The muonic molecule ddμ with rounded masses: bounding the mean inverse distance between particles 1 and 2 from both sides by a moment bootstrap

Particles 1, 2 and 3 move with masses 18, 18 and 1 and charges 1, 1 and −1, and their centre of mass is at rest. The distances of 1 and 2 from 3 are a and b, and from each other u. Throughout, ∇² stands for Σ∇ᵢ²/mᵢ and ∇f·∇g for Σ∇ᵢf·∇ᵢg/mᵢ, summed over the moving particles. E is the ground-state energy. In units with ħ = 1, in which the Coulomb energy of unit charges at unit distance is 1,
  H = −∇²/2 + V, with V = −1/a − 1/b + 1/u.
Take it as known from a trial state that E ≤ −0.5317. The trial state's other means are not bounds, however. The task is to bound the mean inverse distance between particles 1 and 2 in the exact state, without a basis set.

Use Hylleraas's coordinates s = a + b, t = a − b and u. Let p = ab, and let c = (a² + b² − u²)/(2ab) be the cosine of the angle at 3. So V = 1/u − s/p, and the configurations are |t| ≤ u ≤ s. The lowest state is unique and has no nodes, so it is a function of s, t and u that is even in t. With Δ = ∇²,
  |∇s|² = 19/9 + 2c, |∇t|² = 19/9 − 2c, |∇u|² = 1/9, ∇s·∇t = 0, ∇s·∇u = s(1 − c)/(18u), ∇t·∇u = t(1 + c)/(18u), Δs = 19s/(9p), Δt = −19t/(9p), Δu = 2/(9u).
The quantity to bound is the mean of O = 1/u. In the trial state, which comes from a large variational calculation, this mean is about 0.40 (computed).

Let ψ be the lowest state, ⟨X⟩ the mean of X with weight |ψ|², and g = ∇ ln ψ. For any function f, ⟨f(H − E)⟩ = 0, which after integrating by parts reads
  ⟨f|g|²/2 + f(V − E) − Δf/4⟩ = 0.
For any vector field Y, integrating by parts gives
  ⟨Y·g + div Y/2⟩ = 0,
where div(h∇v) = ∇h·∇v + hΔv. Here Y and ∇f must stay bounded near the charges, have no jumps, and grow at most like a power, so that no boundary term is left. The bootstrap keeps a few of these identities, forgets that they come from a wave function, and allows any probability distribution of the configuration and of g that satisfies them. The bound is the most extreme mean of any allowed distribution. An identity that this distribution already satisfies can't improve it alone. One that it violates may not either, if other distributions tie with it. To prove a bound, add the identities with multipliers, so that f and Y become sums, and κ multiplies the virial theorem, ⟨|g|²/2 − V′/2⟩ = 0, where V′ is the derivative of V with respect to a dilation, which multiplies each term by its degree in length. Completing the square in g gives
  ⟨f(V − E) − κV′/2 − Δf/4 + div Y/2 − |Y|²/(2(f + κ))⟩ ≤ 0, provided that f ≥ 0 and f + κ ≥ 0.
As f ≥ 0, this stays true with E raised to −0.5317. Call the function in these brackets U. Then if O + U ≥ C everywhere, ⟨O⟩ ≥ C, and if O − U ≤ C everywhere, ⟨O⟩ ≤ C. “Proved” means that this was verified rigorously for all configurations by Bernstein subdivision. Proved bounds are rounded outwards. Limits are for ε → 0⁺, and a vanishing probability can still add to a mean that is large there. The distributions are rounded, so they meet even the kept identities only to within about 3% of their terms.

Each round scans a list of 25 simple identities for single additions, taking each f with its matching Y. It also looks for groups, by adding all the identities up to some degree and, if they gain, dropping the least useful in turn. It sets aside additions that gain too little, are numerically doubtful, or would bring more than 8 new identities or 18 in all. Of the rest it keeps the one with the largest estimate of ln(old gap/new gap)/(n + 1), even if another has a better bound. Here n is the number of identities added, and the gap is to the trial state's mean of O. Any other additions shown are picked afterwards, and only if their bounds are worse and don't nearly tie. The tests on the distributions also come afterwards, and play no part in the choice.

First the lower bound. Start with (1) and (2):
  (1) f = 1: ⟨|g|²⟩/2 + ⟨1/u⟩ − ⟨s/p⟩ − E = 0.
  (2) Y = ∇s: ⟨∇s·g⟩ + 19⟨s/p⟩/18 = 0.
These alone give nothing beyond the range of O itself (computed).

Round 1. Some of the candidate identities:
  (3) The virial theorem, from ⟨[H, G]⟩ = 0 for the generator G of dilations: ⟨|g|²⟩/2 + ⟨1/u⟩/2 − ⟨s/p⟩/2 = 0.
  (4) f = u: ⟨u|g|²⟩/2 − ⟨1/u⟩/18 + 1 − ⟨su/p⟩ − E⟨u⟩ = 0.
  (5) Y = u∇s: ⟨u∇s·g⟩ + ⟨s(1 − c)/u⟩/36 + 19⟨su/p⟩/18 = 0.
  (6) Y = t∇t: ⟨t∇t·g⟩ + 19/18 − 19⟨t²/p⟩/18 − ⟨c⟩ = 0.
  (7) f = u²: ⟨u²|g|²⟩/2 − 1/6 + ⟨u⟩ − ⟨su²/p⟩ − E⟨u²⟩ = 0.
  (8) Y = u²∇s: ⟨u²∇s·g⟩ + ⟨s(1 − c)⟩/18 + 19⟨su²/p⟩/18 = 0.
  (9) f = s²: ⟨s²|g|²⟩/2 − 19/18 + ⟨s²/u⟩ − 19⟨s²/p⟩/18 − ⟨c⟩ − ⟨s³/p⟩ − E⟨s²⟩ = 0.
  (10) Y = s²∇s: ⟨s²∇s·g⟩ + 19⟨s⟩/9 + 19⟨s³/p⟩/18 + 2⟨sc⟩ = 0.
  (11) Y = ∇u: ⟨∇u·g⟩ + ⟨1/u⟩/9 = 0.
Adding identities to those kept so far would give (computed):
  (3): no gain (meaning under about 1% of what is left to gain)
  (4), (5) and (6): ⟨O⟩ ≥ 0.13
  (7) and (8): no gain
  (9) and (10): no gain
  (11): no gain
Keep (4), (5) and (6). Leaving one of them out would give, for example (computed):
  (4) and (6) alone: no gain
  (4) and (5) alone: no gain
With f = 0.21u and Y = (0.06 + 0.1u)∇s − 0.1t∇t, ⟨O⟩ ≥ 0.12 is proved.
The allowed distribution with the smallest ⟨O⟩ is about this one (computed), which no wave function has:
  probability 0.846 at s = 9.01, t = 7.02, u = 7.95 (83° apart as seen from 3), with g = −0.512∇s + 0.42∇t
  probability 0.099 at s = 8.87, t = 7, u = 7.96 (88° apart as seen from 3), with g = −0.512∇s + 0.419∇t
  probability 0.05 at s = 9.17, t = 7.07, u = 8.04 (82° apart as seen from 3), with g = −0.512∇s + 0.419∇t
  probability 0.005 at s = 6, t = 5, u = 6 (in line on opposite sides of 3), with g = −0.524∇s + 0.397∇t

Round 2. Some of the candidate identities, tested on this distribution with E = −0.5317:
  (11) as above.
    Here the left side is −0.0056 + 0.0140 ≈ 0.0084.
  (12) Y = u∇u: ⟨u∇u·g⟩ + 1/6 = 0.
    Here the left side is −0.044 + 0.167 ≈ 0.123.
  (7) as above.
    Here the left side is 29.8 − 0.2 + 7.9 − 71.8 + 33.6 ≈ −0.7.
  (8) as above.
    Here the left side is −75.7 + 0.4 + 75.8 ≈ 0.5.
  (13) Y = tu∇t: ⟨tu∇t·g⟩ + ⟨t²(1 + c)/u⟩/36 + 19⟨u⟩/18 − 19⟨t²u/p⟩/18 − ⟨uc⟩ = 0.
    Here the left side is 44.0 + 0.2 + 8.4 − 52.1 − 0.9 ≈ −0.4.
  (14) f = t²: ⟨t²|g|²⟩/2 − 19/18 + ⟨t²/u⟩ + 19⟨t²/p⟩/18 + ⟨c⟩ − ⟨st²/p⟩ − E⟨t²⟩ = 0.
    Here the left side is 23.2 − 1.1 + 6.2 + 6.6 + 0.1 − 55.9 + 26.1 ≈ 5.2.
  (15) f = s: ⟨s|g|²⟩/2 + ⟨s/u⟩ − 19⟨s/p⟩/36 − ⟨s²/p⟩ − E⟨s⟩ = 0.
    Here the left side is 4.2 + 1.1 − 0.6 − 10.2 + 4.8 ≈ −0.7.
  (16) Y = s∇s: ⟨s∇s·g⟩ + 19/18 + 19⟨s²/p⟩/18 + ⟨c⟩ = 0.
    Here the left side is −10.8 + 1.1 + 10.8 + 0.1 ≈ 1.2.
  (3) as above.
    Here the left side is 0.472 + 0.063 − 0.569 ≈ −0.034.
  (17) Y = t²∇s: ⟨t²∇s·g⟩ + 19⟨st²/p⟩/18 = 0.
    Here the left side is −59.0 + 59.0 ≈ 0.0.
Adding identities to those kept so far would give (computed):
  (15) and (16): no gain
  (3): ⟨O⟩ ≥ 0.129
  (7), (8), (11), (12), (13), (14) and (17): ⟨O⟩ ≥ 0.289
  (11): no gain
Keep (7), (8), (11), (12), (13), (14) and (17). Leaving one of them out would give, for example (computed):
  (7), (8), (11), (12), (13) and (14) alone: ⟨O⟩ ≥ 0.163
  (7), (8), (11), (12), (13) and (17) alone: ⟨O⟩ ≥ 0.147
With f = 0.59 + 0.62u + 0.11t² + 0.046u² and Y = (0.6 + 0.3u + 0.06t² + 0.018u²)∇s + (−0.18t − 0.07tu)∇t + (1.6u − 5.1)∇u, ⟨O⟩ ≥ 0.284 is proved.

Round 3. Some of the candidate identities:
  (18) Y = u²∇u: ⟨u²∇u·g⟩ + 2⟨u⟩/9 = 0.
  (19) f = su: ⟨su|g|²⟩/2 + ⟨s(c − 3)/u⟩/36 + ⟨s⟩ − 19⟨su/p⟩/36 − ⟨s²u/p⟩ − E⟨su⟩ = 0.
  (20) Y = t²∇u: ⟨t²∇u·g⟩ + ⟨t²(3 + c)/u⟩/18 = 0.
Adding identities to those kept so far would give (computed):
  (3): ⟨O⟩ ≥ 0.298
  (9) and (10): no gain
  (20): ⟨O⟩ ≥ 0.291
  (3), (9), (15), (18) and (19): ⟨O⟩ ≥ 0.348
  (15) and (16): no gain
Keep (3), (9), (15), (18) and (19). Leaving one of them out would give, for example (computed):
  (9), (15), (18) and (19) alone: ⟨O⟩ ≥ 0.337
With f = 1.046 − 0.08s + 0.887u + 0.014s² − 0.045su + 0.164t² + 0.14915u², Y = (0.72 + 0.414u + 0.1t² + 0.0403u²)∇s + (−0.18t − 0.127tu)∇t + (−4.64 + 1.2u + 0.2u²)∇u and κ = −0.5, ⟨O⟩ ≥ 0.346 is proved.
One more round was tried, but did not end in a better proved bound.

Now the upper bound. Start with (1) and (2).
With f = 1 and Y = 0.95∇s, ⟨O⟩ ≤ 1.33 is proved.
The allowed distribution with the largest ⟨O⟩ is about this one (computed), which no wave function has:
  probability 0.67 at s = 1/ε + 2, t = 0, u = 2 (both far away, in the same direction from 3), with g = −0.95∇s
  probability 0.33 at s = 4, t = 2, u = 2 (in line on the same side of 3), with g = −0.95∇s
  probability 0.81ε at s = ε, t = 0, u = ε (both at 3, in line on opposite sides of 3), with g = −0.95∇s

Round 1. Some of the candidate identities, tested on this distribution with E = −0.5317:
  (7) as above.
    Here the left side is 7.42 − 0.17 + 2.00 − 1.76 + 2.13 ≈ 9.62.
  (8) as above.
    Here the left side is −15.6 + 0 + 1.9 ≈ −13.7.
  (3) as above.
    Here the left side is 1.86 + 0.66 − 1.84 ≈ 0.68.
  (15) as above.
    Here the left side tends to +∞.
  (16) as above.
    Here the left side tends to −∞.
  (11) as above.
    Here the left side is 0 + 0.146 ≈ 0.146.
Adding identities to those kept so far would give (computed):
  (7) and (8): no gain
  (3): ⟨O⟩ ≤ 0.92
  (15) and (16): no gain
  (11): ⟨O⟩ ≤ 1.23
Keep (3). With f = 0.002, Y = 0.95∇s and κ = 2, ⟨O⟩ ≤ 0.93 is proved.

Round 2. Adding identities to those kept so far would give (computed):
  (4) and (5): no gain
  (4), (5), (6) and (12): ⟨O⟩ ≤ 0.64
  (9) and (10): no gain
  (11): ⟨O⟩ ≤ 0.84
  (14) and (17): no gain
Keep (4), (5), (6) and (12). Leaving one of them out would give, for example (computed):
  (4), (5) and (6) alone: ⟨O⟩ ≤ 0.70
  (4), (5) and (12) alone: no gain
With f = 0.55 + 0.866u, Y = (1.08 + 0.421u)∇s − 0.4t∇t + 0.7u∇u and κ = 1, ⟨O⟩ ≤ 0.65 is proved.
One more round was tried, but did not end in a better proved bound.

Together, 0.346 ≤ ⟨O⟩ ≤ 0.65.